Zero-point energy of ⁷Li¹²C⁻ from local energies

The ³Σ⁻ state of ⁷Li¹²C⁻, not rotating and with electron spin ignored, is modelled in cm⁻¹ on the whole line by

H = −6.435 d²/dx² + V, V = 10650y² − 700y³ + 600y⁴, y = 1 − e⁻ˣ < 1.

Here x = 1.3(r − 2.015) for a bond length r in Å, and the reduced mass 4.4274 u gives the kinetic coefficient K = 6.435. V was fitted to B3LYP/def2-TZVPPD energies from 1.67 to 2.72 Å (rms error 4 cm⁻¹ about its unrounded minimum) and made to keep a single well outside that range; the rounded numbers define H.

Enclose the lowest eigenvalue E₀, and test the spectroscopic formulas for ⁷Li¹²C⁻ against it. All claims are about this model, not about experiment.

Bounds, including any figure marked "at least", are rounded outwards (lower ones down, upper ones up). Slacks and percentages come from the printed numbers.

Expanding, V = 10650(x² − 1.066x³ + 0.7383x⁴ + …). Perturbation theory then gives levels Y₀₀ + ωₑ(v + ½) − ωₑxₑ(v + ½)², with ωₑ = 2√(6.435·10650) = 523.57521, ωₑxₑ = 6.57776 and Dunham's constant Y₀₀ = 0.18274.

A Morse curve D(y − η)² has levels (2v + 1)√(KD)(1 − η) − K(v + ½)². With D = 10451.9 and η = 0.00017, V minus that curve is about −0.0003021 + 3.554y + 198.1y² − 700y³ + 600y⁴, which is at least −0.02 (lowest at y = −0.009). So

E₀ ≥ √(6.435·10451.9)·0.99983 − 6.435/4 − 0.02 ≥ 257.6.

For A = d/dx + W(y), H = K A†A + U with U = V − KW² + K(1 − y)dW/dy, so E₀ ≥ min U. A linear W repeats the Morse comparison. A term wy² in W would cancel the −700y³ at w ≈ −1.34, and keeps U bounded below for |w| < √(600/6.435) = 9.66. Take

W = −0.5327 + 40.724y − 1.33y²,
U ≈ 260.233 + 0.02155y − 14.09y² − 2.923y³ + 588.6y⁴.

U has minima 260.150 at y = −0.108 and 260.147 at y = 0.111, so E₀ ≥ 260.14. That removes 93% of the Morse bound's slack. It is still 0.18 under the best upper bound below, 260.322615. In an uncertified grid solution the discarded K⟨A†A⟩ accounts for 0.00034 cm⁻¹, and the rest is the mean of U above the bound.

From above, take φ = exp(−40.25x − 40.8e⁻ˣ). Integrating by parts, 81.6⟨yⁿ⁺¹⟩ = (1.1 − n)⟨yⁿ⟩ + n⟨yⁿ⁻¹⟩, so ⟨y⟩ = 0.01348, ⟨y²⟩ = 0.012271422, ⟨y³⟩ = 0.00019506 and ⟨y⁴⟩ = 0.00044661. The kinetic energy is 6.435·40.25/2, and

E₀ ≤ ⟨H⟩ ≈ 129.50438 + 130.69064 − 0.13654 + 0.26797, at most 260.3265.

The local energy Hφ/φ ≈ 260.6 + 26.25y − 61.96y² − 700y³ + 600y⁴ has variance σ² = 6.4961. Also V ≥ 10460(y − 0.0004)² − 1, which puts E₁ above 762.5. Temple's inequality, E₀ ≥ ⟨H⟩ − σ²/(E₁ − ⟨H⟩), then lowers ⟨H⟩ by 6.4961/(762.5 − 260.3265) ≈ 0.01294, to E₀ ≥ 260.3135.

Now multiply φ by a polynomial F(y). Any positive ψ gives Barta's bound E₀ ≥ min Hψ/ψ, which is the factorization with W = −ψ′/ψ; a linear program chooses F for it. Temple's bound uses the F of lowest energy (Ritz's). Each slack is the distance below 260.322615, relative to the anharmonic shift |E₀ − ωₑ/2| = 1.46.

degree ≤ | Barta | slack | Temple | slack | Ritz (upper) | time
0 | 117.0 | 9820% | 260.3135 | 0.62% | 260.3265 | 200 ms
2 | 124.8 | 9280% | 260.3137 | 0.61% | 260.3265 | 400 ms
4 | none better | – | 260.322613 | 0.00014% | 260.322616 | 500 ms
6 | none better | – | 260.322614 | 6.8×10⁻⁵% | 260.322615 | 800 ms
8 | none better | – | 260.322614 | 6.8×10⁻⁵% | 260.322615 | 1.7 s

As x → ∞ (y → 1) the local energy tends to V(1) − Kp² = 10550 − 6.435·40.25² = 124.8978125 for every F that is positive at y = 1, because φ decays faster than the true state. No Barta bound of this form can pass that value.

No Barta bound in the table passes Temple's for φ alone. For ⁷Li¹²C⁻ the best enclosure is 260.322614 ≤ E₀ ≤ 260.322615 cm⁻¹. Hence ωₑ/2 = 261.79 is too high by at least 1.4, ωₑ/2 − ωₑxₑ/4 = 260.143 is too low by at least 0.17 and ωₑ/2 − ωₑxₑ/4 + Y₀₀ = 260.32591 is too high by at least 0.0032.

Gaps and ratios use the printed bounds unless stated. Intermediate decimals and uncertified values are each rounded from full precision, but the tested formulas use the printed constants. The final lower bound is the table's at degree 6, and the worked certificates are lower rungs.